A Landau-level droplet of 16 bosons at L = 23 with contact repulsion: bounds from smaller clusters

16 bosons in the plane are restricted to one Landau level, with orbitals of angular momentum 0, 1, 2, … and total angular momentum L = 23, which leaves 1,225 states. A pair of relative angular momentum m (even) has the energy V_m = 1 at m = 0 and 0 beyond. Bound the least interaction energy E.

Bounds are rounded outwards (lower ones down, upper ones up), the certificate's constant down, and the first term of each S(x) up. Gaps come from the printed numbers.

The energy is Σ V_m n_m, where n_m ≥ 0 is the mean number of pairs with that m, so conditions on the n_m bound it from below. The m of the 120 pairs sum to 16/2 times the part of L that isn't in the centre of mass, so Σ m n_m ≤ 16·23/2 = 184, a mean m ≤ 23/15. The optimum, on the convex hull of V_m, is n₀ = 28 and n₂ = 92, with V₀ = 1 and V₂ = 0, so E ≥ 28·1 + 92·0 → 28.00.

The guiding-centre structure factor at wave number √x is a mean square. Averaged over directions, that says S(x) = 8 exp(x/2) + Σ n_m L_m(x) ≥ 0, with Laguerre's L_m. With the first term rounded up, that optimum has S(1.5) ≈ 16.94 + 28·1.000 + 92·(−0.875) ≈ −35.6. Imposing it at 19 points up to x = 5 gives 42.14, at n₀ ≈ 42.15, n₂ ≈ 69.52, n₄ ≈ 2.53 and n₆ ≈ 5.81 (rounded afterwards). The rounded certificate is V_m ≥ 0.6118 − 0.133 m + 0.337 L_m(1.5) + 0.0512 L_m(2) for m = 0, 2, …, 22, so E ≥ 120·0.6118 − 0.133·184 − 0.337·16.94 − 0.0512·21.75 ≥ 42.12. The unrounded certificate, which isn't printed, proves the stronger 42.14.

Clusters give another bound. Let e_k(M) be the least energy of k particles with angular momentum M. Any k of the 16 have the same energy per pair as the whole, and a mean internal M ≤ 23(k − 1)/15, so the lower convex hull of e_k over all M ≤ 23 bounds that energy. Only M near the mean are listed, but the hull also takes in the others, bounded by diagonalization or by the hull for k − 1.
k = 3, mean M ≤ 46/15: for M = 0 to 8, e₃ ≥ 3, 3, 1.5, 0.75, 0.75, 0.75, 0, 0, 0. The one internal state at M = 3 has (3 V₀ + 9 V₂)/4. The hull rests on M = 3 and 6, so E ≥ (120/3)·[(44/45)·0.75 + (1/45)·0] ≥ 29.33.
k = 4, mean M ≤ 23/5: for M = 0 to 9, e₄ ≥ 6, 5.9999, 4, 3, 2, 1.9999, 1.3818, 1.3749, 0.6635, 0.6635. The hull rests on M = 4 and 8, so E ≥ (120/6)·[(17/20)·2 + (3/20)·0.6635] ≥ 35.99.
k = 5, mean M ≤ 92/15: for M = 2 to 11, e₅ ≥ 7.5, 6.25, 5, 3.75, 3.7499, 3.547, 2.3764, 2.2579, 1.8005, 1.8005. The hull rests on M = 5 and 8, so E ≥ (120/10)·[(28/45)·3.75 + (17/45)·2.3764] ≥ 38.77.
k = 6, mean M ≤ 23/3: for M = 3 to 12, e₆ ≥ 10.5, 9, 7.5, 6, 5.9999, 5.2123, 4.5863, 3.87, 3.8344, 3.1281. The hull rests on M = 6 and 10, so E ≥ (120/15)·[(7/12)·6 + (5/12)·3.87] ≥ 40.90.
k = 7, mean M ≤ 46/5: for M = 5 to 14, e₇ ≥ 12.25, 10.5, 8.75, 8.7499, 8.1539, 6.9697, 6.4215, 5.7553, 5.7553, 4.9103. The hull rests on M = 7 and 12, so E ≥ (120/21)·[(14/25)·8.75 + (11/25)·5.7553] ≥ 42.47.
k = 8, mean M ≤ 161/15: for M = 6 to 15, e₈ ≥ 16, 14, 12, 11.9999, 11.2385, 10.0995, 9.2296, 8.8555, 7.9276, 7.673. The hull rests on M = 8 and 12, so E ≥ (120/28)·[(19/60)·12 + (41/60)·9.2296] ≥ 43.31.

From above, the best single configuration, in the orbitals 1¹⁴ 4¹ 5¹ (exponents are occupations), has n₀, n₂, …, n₁₄ ≈ 52.99, 51.84, 12.39, 2.72, 0.05, 0, 0, 0 and, from all its unrounded n_m, E ≤ 53.00. Diagonalization gives 47.02, 59.63, 8.00, 5.02, 0.32, 0.004, 9×10⁻⁵, 3×10⁻⁷ and E ≤ 47.03.
bound | largest matrix | E ≥ | gap/47.03 | time
pairs | 1 | 28.00 | 40% | –
pairs and S(x) | 1 | 42.14 | 10% | 10 ms
k = 3 | 10 | 29.33 | 38% | 10 ms
k = 4 | 18 | 35.99 | 23% | 10 ms
k = 5 | 37 | 38.77 | 18% | 10 ms
k = 6 | 163 | 40.90 | 13% | 30 ms
k = 7 | 436 | 42.47 | 9.7% | 0.1 s
k = 8 | 288 | 43.31 | 7.9% | 60 ms

For L = 20 to 25, the best of these methods, rerun at each L, put E in [47.47, 50.76], [46.08, 49.65], [44.70, 48.57], [43.31, 47.03], [41.93, 45.59], [40.54, 44.45].